Bounds on the spin states of a square of two-orbital ions with nine electrons

The cluster has eight orbitals and nine electrons, with model parameters in eV:
- ions A, B, C and D: orbitals a and b at ε = 0, with a raised by 1; U = 3, J = 0.7
Each atom has Σ εᵢnᵢ + U Σ nᵢ↑nᵢ↓, plus Kanamori's (U − 5J/2)nᵢnⱼ − 2J Sᵢ·Sⱼ + J(c†ᵢ↑c†ᵢ↓cⱼ↓cⱼ↑ + h.c.) for each pair of its orbitals. The hopping −t Σσ (c†ᵢσ cⱼσ + h.c.) has t = 0.6 for A(a)–B(a), B(a)–C(a), C(a)–D(a) and A(a)–D(a); t = 0.3 for A(b)–B(b), B(b)–C(b), C(b)–D(b) and A(b)–D(b).

E(S) is this finite model's lowest energy with total spin S, measured from 12.2 eV, the rounded minimum without hopping. Which spin is lowest, and how much of the Hilbert space does a proof need?

Bounds are rounded outwards (lower ones down, upper ones up, after a tiny safety margin that can shift even round values). Unless stated otherwise, differences and percentages come from the printed numbers.

Write n(s) for an atom with n electrons and spin s. The atomic multiplets used below are
- A, B, C and D: 1(1/2) at 0 and 1; 2(1) at 1.9; 2(0) at 2.779 and 3.3; 3(1/2) at 6.5 and 7.5; 4(0) at 13

Sort the states of spin S into classes by the multiplet on each atom, merging classes that differ by a symmetry of the bond pattern. If a state's parts have lengths xₖ, then ⟨H⟩ ≥ Σ fₖxₖ² − 2Σ τₖₗxₖxₗ, where fₖ is class k's atomic energy and τₖₗ, for l < k, is the norm of the hopping between two classes. So this comparison matrix's lowest eigenvalue bounds E(S) from below. H also conserves the parity of the electron count in each of {A(a), B(a), C(a), D(a)} and {A(b), B(b), C(b), D(b)}, so each parity sector can have its own matrix, and E(S) is at least the least of their bounds. Numerically a lowest state lies in (even, odd) for S = 1/2 and 7/2. There the matrix has 118 classes for S = 1/2 and one class for S = 7/2, of which the table lists the main ones. Hopping within a class lowers f by the amount shown.

class | A B C D | f | τ to earlier rows, S = 1/2 | τ to earlier rows, S = 7/2 | x² at the bound, S = 1/2 | true weight
1 | 3(1/2) 2(1) 2(1) 2(1) | 0 | 0.424 within | 0.600 within | 0.350 | 0.706
2 | 3(1/2) 2(1) 2(0) 2(1) | 1.4 | – | no such state | 0.030 | 0.0008
3 | 3(1/2) 2(1) 2(1) 2(0) | 1.4 | 0.335 to 1, 0.367 to 2, 0.150 within | no such state | 0.091 | 0.041
4 | 3(1/2) 2(1) 2(0) 2(1) | 1.879 | – | no such state | 0.020 | 0.0009
5 | 3(1/2) 2(1) 2(1) 2(0) | 1.879 | 0.905 to 1, 0.405 to 3, 0.735 to 4, 0.0271 within | no such state | 0.092 | 0.092
6 | 3(1/2) 2(1) 2(0) 2(0) | 2.8 | 0.260 to 3, 0.150 within | no such state | 0.015 | 0.003
7 | 3(1/2) 2(1) 2(0) 2(0) | 3.279 | 0.701 to 3 | no such state | 0.012 | 0.002
8 | 3(1/2) 2(1) 3(1/2) 1(1/2) | 6.5 + 1.9 + 6.5 + 1 − 12.2 = 3.7 | 0.671 to 1, 0.367 to 2, 0.300 to 3, 0.260 to 6 | no such state | 0.023 | 0.017
9 | 3(1/2) 3(1/2) 2(1) 1(1/2) | 6.5 + 6.5 + 1.9 + 1 − 12.2 = 3.7 | 0.474 to 1, 0.300 to 2, 0.212 to 3, 0.212 to 6, 0.367 to 8, 0.300 within | no such state | 0.018 | 0.010
10 | 3(1/2) 2(1) 3(1/2) 1(1/2) | 7.5 + 1.9 + 6.5 − 12.2 = 3.7 | 0.949 to 1, 0.600 to 2, 0.424 to 3, 0.809 to 4, 0.286 to 5, 0.424 to 6, 0.286 to 7 | no such state | 0.068 | 0.038
11 | 3(1/2) 3(1/2) 1(1/2) 2(1) | 3.7 | 0.405 to 4, 0.572 to 5, 0.572 to 7, 0.600 to 10 | no such state | 0.026 | 0.002
12 | 3(1/2) 3(1/2) 2(1) 1(1/2) | 7.5 + 6.5 + 1.9 − 12.2 = 3.7 | 0.949 to 1, 0.600 to 2, 0.424 to 3, 0.424 to 6, 0.300 to 10, 0.600 to 11 | no such state | 0.057 | 0.034
13 | 4(0) 2(1) 2(1) 1(1/2) | 4.6 | 0.949 to 1, 0.424 to 3, 0.286 to 5, 0.600 to 11, 0.300 to 12 | no such state | 0.028 | 0.029
14 | 3(1/2) 2(0) 3(1/2) 1(1/2) | 5.1 | 0.735 to 3, 0.424 to 6, 0.520 to 11, 0.260 to 12 | no such state | 0.011 | 0.001
the rest | … | … | … | … | 0.159 | 0.023

With their entries unrounded, the whole matrices' lowest eigenvalues are at least −2.442 and −0.601. Next, keep all states below a cut in f. Alone they give an upper bound. Keeping their coupling to the rest, whose own block is replaced by floors from its comparison matrix, gives a lower bound. For S = 1/2 the cuts keep 40, 228, 1092 and 2076 of 2352 states. The last row is a verified diagonalization, and the others took 44 s in all.

method | E(1/2) | E(3/2) | E(5/2) | E(7/2)
classes by charge alone | ≥ −2.730 | ≥ −2.605 | ≥ −1.980 | ≥ −0.601
classes by multiplet | ≥ −2.442 | ≥ −2.355 | ≥ −1.715 | ≥ −0.601
classes by multiplet and parity | ≥ −2.442 | ≥ −2.355 | ≥ −1.715 | ≥ −0.601
cut at 1 eV | [−2.442, −0.424] | [−2.355, −0.485] | [−1.715, −0.540] | [−0.601, −0.599]
cut at 3 eV | [−2.275, −0.709] | [−1.956, −0.744] | [−1.366, −0.759] | [−0.601, −0.599]
cut at 6 eV | [−1.482, −1.402] | [−1.336, −1.314] | [−1.248, −1.247] | [−0.601, −0.599]
cut at 10 eV | [−1.447, −1.445] | [−1.333, −1.332] | [−1.248, −1.247] | [−0.601, −0.599]
all states | [−1.4466, −1.4465] | [−1.3324, −1.3323] | [−1.2474, −1.2473] | [−0.6001, −0.5999]

For S = 1/2 the multiplet bound in the sector shown misses the last row's upper end by 0.9955 eV, or 69% of |E(1/2)|, which measures the gain from hopping. Making the true state's couplings between classes all negative accounts for 3% of the unrounded slack; that part is interference around loops of classes. The ground state is a doublet, and the quartet is 114.1 to 114.3 meV higher. Given its upper bound, the rows down to the cut at 6 eV already exclude the other spins shown.

With every hopping scaled, the bound by multiplet and parity and a numerical eigenvector give these brackets.

factor | E(1/2) | E(3/2) | E(5/2) | E(7/2) | width/|E(1/2)|
0.25 | [−0.201, −0.159] | [−0.215, −0.159] | [−0.210, −0.154] | [−0.15001, −0.14999] | 26%
0.5 | [−0.641, −0.467] | [−0.657, −0.437] | [−0.577, −0.405] | [−0.30001, −0.29999] | 37%
1.5 | [−4.979, −2.733] | [−4.664, −2.492] | [−3.147, −2.416] | [−0.90001, −0.89999] | 82%
2 | [−7.763, −4.190] | [−7.173, −3.918] | [−4.702, −3.739] | [−1.40001, −1.39999] | 85%